Lowest level of a nonomino with free and attractive walls

· · A · ·
B C D E F
G H · · ·
· I · · ·

In the union of these 9 unit squares, a particle has the energy ∫|∇ψ|² + ∮αψ², so that ∂ψ/∂n + αψ = 0 on the boundary. Here α = −1 along the top of BC and the bottom of DEF; and α = 0 (free, or Neumann) on every other wall. Bound the lowest eigenvalue λ, in the continuum. Where is the coarse lower bound's slack?

Bounds are rounded outwards (lower ones down, upper ones up). Gaps come from the printed bounds.

A constant ψ gives λ ≤ (−1×5)/9 = −5/9. Along a straight run of squares, the energy per unit probability is at least the lowest level of an interval with the same length and end coefficients.

direction | runs | length | α at the ends | level ≥
along x | A, I | 1 | 0, 0 | 0
along x | BCDEF | 5 | 0, 0 | 0
along x | GH | 2 | 0, 0 | 0
along y | AD, BG | 2 | −1, 0 | −1.067
along y | CHI | 3 | −1, 0 | −1.010
along y | E, F | 1 | −1, 0 | −1.440

No square's two runs are cheaper than E's, so slicing gives λ ≥ −1.44.

From above, try a piecewise bilinear ψ with these corner values:

 ·  ·  3  3  ·  ·
 5  5  4  5  9 10
 2  2  4 12 16 18
 1  1  1  ·  ·  ·
 ·  1  1  ·  ·  ·

Summed over A to I, ∫|∇ψ|² = (16 + 54 + 24 + 244 + 390 + 352 + 6 + 34 + 0)/6 = 560/3 and ∫ψ² = (514 + 468 + 516 + 1516 + 4164 + 6496 + 84 + 160 + 36)/36 = 6977/18. The integral of ψ² is 1804/3 where α = −1. So λ ≤ −7464/6977 ≤ −1.069.

Hersch's method gives each shared edge its own number p, and adds p∫ψ² over that edge to the energy on one side and −p∫ψ² on the other, which changes nothing in total. Each square then separates into intervals with these Robin coefficients at their ends (α at walls), and λ is at least the lowest square's level. The table gives each interval's two coefficients and its ground state, with rounded constants and coordinates measured within the square, and adds up the exact levels, each rounded down.

square | x ends: ground state | y ends: ground state | level ≥
A | (0, 0): 1 | (−0.91, 0): cosh(1.12(1−y)) | −1.265
B | (0, −0.21): cosh(0.475x) | (0.89, −1): cosh(1.02y + 1.4) | −0.226 − 1.036 = −1.262
C | (0.21, −0.4): cosh(0.541x + 0.41) | (1.11, −1): sinh(0.983y + 1.4) | −0.293 − 0.967 = −1.260
D | (0.4, −0.45): cosh(0.484x + 1.2) | (−1, 0.91): cosh(1.01(1−y) + 1.5) | −0.234 − 1.029 = −1.263
E | (0.45, −0.18): cos(0.416x − 0.82) | (−1, 0): cosh(1.20(1−y)) | 0.173 − 1.440 = −1.267
F | (0.18, 0): cos(0.412(1−x)) | (−1, 0): cosh(1.20(1−y)) | 0.169 − 1.440 = −1.271
G | (0, −0.03): cosh(0.174x) | (0, −0.89): cosh(1.11y) | −0.031 − 1.228 = −1.259
H | (0.03, 0): cos(0.172(1−x)) | (0.91, −1.11): cosh(1.14y + 1.1) | 0.029 − 1.290 = −1.261
I | (0, 0): 1 | (0, −0.91): cosh(1.12y) | −1.265

Hence λ ≥ −1.271, set by F. Subdividing tightens this. Each row below uses the optimal p on its grid for the lower bound, and Rayleigh–Ritz with piecewise biquadratic functions for the upper one. Graded parts grow as 1:3:5:… from both ends.

parts per side | numbers p | functions | lower | upper | gap/(−upper) | time
1 | 9 | 55 | −1.267 | −1.216 | 4.2% | 6 ms
2 equal | 54 | 181 | −1.237 | −1.221 | 1.3% | 20 ms
4 graded | 252 | 649 | −1.2276 | −1.2233 | 0.35% | 40 ms
8 graded | 1080 | 2449 | −1.2249 | −1.2237 | 0.098% | 0.1 s
16 graded | 4464 | 9505 | −1.22406 | −1.22377 | 0.024% | 0.6 s

With undivided squares, the best p makes all 9 levels equal, and their Lagrange multipliers act as probabilities. On the best trial state the 9 inequalities have a total slack of −1.22377 − (−1.267) ≈ 0.043. The shares, uncertified, are:

square | multiplier | trial probability | slack
F | 42.8% | 48.6% | 0.8%
E | 29.7% | 30.6% | 10.1%
D | 13.6% | 10.7% | 48.8%
C | 6.1% | 3.6% | 31.3%
A | 2.4% | 2.6% | 3.6%
B | 3.9% | 2.6% | 0.2%
H | 0.7% | 0.7% | 5.0%
G | 0.7% | 0.5% | 0.2%
I | 0.1% | 0.1% | <0.1%